Moment hierarchy for the mixed-field Ising antiferromagnet on the honeycomb lattice, g = 0.8, h = 1.2

Spins 1/2 with Pauli matrices X, Y, Z sit on the infinite honeycomb lattice. Its 2D cell has two sites (A1, A2), and A2(−1,0) is A2 shifted by (−1,0) cells. Each cell's three bonds are equivalent, with J = 1: A1–A2, A1–A2(−1,0), A1–A2(0,−1).
H = Σ J ZᵢZⱼ − h Σ Xᵢ − g Σ Zᵢ counts each bond once, with g = 0.8 and h = 1.2. Bound the ground-state energy per site, e.

Bounds and proved ranges are rounded outwards (lower ends down, upper ends up). Gaps and percentages come from the printed numbers.

Let z be the mean of ⟨ZZ⟩ over the bonds, x that of ⟨X⟩ over the sites and m that of ⟨Z⟩ over the sites. Then e = 1.5 z − 1.2 x − 0.8 m. Squares give a first bound. Products are symmetrized, so that anticommuting strings cancel, and a string outside H is bounded by ±1.
Call A1 site 0 and A2, A2(−1,0), A2(0,−1) sites 1 to 3, with T₁ = Z₀Z₁+Z₀Z₂+Z₀Z₃, T₂ = X₀ and T₃ = Z₀. For V = −1.61 − 0.42 T₁ + T₂ + 0.37 T₃,
  0 ≤ V² = 2.5921 + 1.3524 T₁ − 3.22 T₂ − 1.1914 T₃ + 0.1764 T₁² − 0.84 T₁T₂ − 0.3108 T₁T₃ + T₂² + 0.74 T₂T₃ + 0.1369 T₃².
On average T₁ = 3z, T₂ = x, T₃ = m, T₁² ≤ 9, T₁T₂ = 0, T₁T₃ = 3m, T₂² = 1, T₂T₃ = 0 and T₃² = 1, so 4.0572 z − 3.22 x − 2.1238 m ≥ −5.3166.
Multiplying by 0.3697 gives e ≥ −1.96555 + R, with the remainder R = 0.00006 z − 0.00957 x − 0.01484 m (rounded away from zero). Since z ≥ −1, x ≤ 1 and m ≤ 1, R ≥ −0.02447. So e ≥ −1.9901.

Any state bounds e from above. These repeat a unit along the given cell vectors, perhaps with commuting or disjoint gates on top, so that interval arithmetic can evaluate them on the infinite lattice.
optimized unit | repeated by | e ≤
two unentangled spins | (1,0) (0,1) | −1.7555
two spins with 3 commuting gates exp(−iθSᶻSᶻ), one a bond, in local axes | (1,0) (0,1) | −1.7610
one 16-site cluster | (3,−2) (1,2) | −1.7600
one 16-site cluster joined by four 4-site gates | (3,−2) (1,2) | −1.7614

The matrix ⟨P†Q⟩ over any list of operators is positive semidefinite in every state. A ground state averaged over symmetries keeps its energy, so entries can be equated under translations and 12 point operations, and many vanish or coincide by spin symmetries and time reversal. Optimizing over the remaining entries, or moments, is a semidefinite program, whose dual certificate is verified in interval arithmetic. The list is centred on A1, with 1 included, and reach is the sum of an operator's sites' distances from the centre, in bonds. For example, with A1, A2, A2(−1,0), A2(0,−1) as sites 0 to 3, the matrix's real part includes
P \ Q | Z₀ | Z₁ | Z₂ | Z₃ | iY₀
Z₀ | 1 | z | z | z | x
Z₁ | z | 1 | ⟨Z₁Z₂⟩ | ⟨Z₁Z₂⟩ | 0
Z₂ | z | ⟨Z₁Z₂⟩ | 1 | ⟨Z₁Z₂⟩ | 0
Z₃ | z | ⟨Z₁Z₂⟩ | ⟨Z₁Z₂⟩ | 1 | 0
iY₀ | x | 0 | 0 | 0 | 1

rung | operators added (how many) | moments | e ≥ | relative gap to −1.7614 | uncertified z, x, m | seconds
1 | X, Y, Z to reach 1 (12); H's own bond strings to reach 1 (3) | 12 | −1.8343 | 4.1% | −0.77, 0.54, 0.05 | <0.1
2 | X, Y, Z to reach 3 (57); H's own bond strings to reach 7 (36) | 110 | −1.7927 | 1.8% | −0.78, 0.48, 0.05 | 0.1
3 | other Pauli strings on bonds to reach 1 (24) | 221 | −1.7707 | 0.53% | −0.78, 0.46, 0.05 | 0.2
4 | products of spins two steps apart to reach 2 (81) | 562 | −1.7667 | 0.30% | −0.79, 0.46, 0.05 | 0.7
5 | three-spin products to reach 2 (81) | 938 | −1.7651 | 0.21% | −0.79, 0.46, 0.05 | 2
6 | X, Y, Z to reach 5 (138); other Pauli strings on bonds to reach 5 (168) | 3211 | −1.7629 | 0.085% | −0.79, 0.45, 0.04 | 24
Three-spin products live on connected triples.

Starting from rung 5's −1.7651, each group of operators is either dropped or extended by one shell, and the extensions' gains were used to choose rung 6:
operators | e ≥ if dropped | next reach (how many) | moments | e ≥ if extended
X, Y, Z | −1.7671 | 4 (93) | 1397 | −1.7641
H's own bond strings | −1.7656 | 9 (57) | 1196 | −1.7650
other Pauli strings on bonds | −1.7653 | 3 (72) | 1218 | −1.7642
products of spins two steps apart | −1.7666 | 4 (243) | 2442 | −1.7636
three-spin products | −1.7667 | 3 (243) | 1659 | −1.7635
Dropping X, Y, Z costs most, 0.002 or 54% of that rung's gap. Adding other Pauli strings on bonds gained 0.022 at first, but only 0.0002 of that is lost by dropping them now.

Rung 6 raises the −1.9901 worked out above to −1.7629, with a separate certificate that isn't printed. So −1.7629 ≤ e ≤ −1.7614. Diagonalizing 16 sites with periods (3,−2) (1,2) gives an uncertified −1.7616. Minimizing and maximizing a mean under rung 5 and e ≤ −1.7614 bounds it too.
symmetry-averaged mean | rung 6, uncertified | best trial state | proved range
z | −0.794 | −0.797 | −0.836 to −0.734
x | 0.448 | 0.442 | 0.400 to 0.512
m | 0.044 | 0.043 | 0.023 to 0.069
ZZ on A1–A1(1,0) (2 steps) | 0.786 | not run | 0.722 to 0.833
ZZ on A1–A2(1,−1) (3 steps) | −0.781 | not run | −0.831 to −0.711
ZZ on A1–A2(1,0) (3 steps) | −0.781 | not run | −0.831 to −0.711
ZZ on A1–A1(1,1) (4 steps) | 0.785 | not run | not run
ZZ on A1–A1(2,0) (4 steps) | 0.784 | not run | not run

At other values of g, rung 5 and a state with commuting gates, its repeating unit and angles chosen afresh for each row, give these bounds, beside the rung's uncertified means:
g | e ≥ | e ≤ | relative gap | z | x | m | ZZ on A1–A1(1,0)
0.2 | −1.7491 | −1.7457 | 0.19% | −0.82 | 0.43 | 0.01 | 0.81
0.4 | −1.7521 | −1.7487 | 0.19% | −0.81 | 0.44 | 0.02 | 0.81
0.6 | −1.7574 | −1.7537 | 0.21% | −0.80 | 0.44 | 0.03 | 0.80
1 | −1.7756 | −1.7710 | 0.26% | −0.77 | 0.47 | 0.06 | 0.76
1.2 | −1.7895 | −1.7840 | 0.31% | −0.74 | 0.49 | 0.08 | 0.74
1.6 | −1.8304 | −1.8225 | 0.43% | −0.64 | 0.55 | 0.13 | 0.66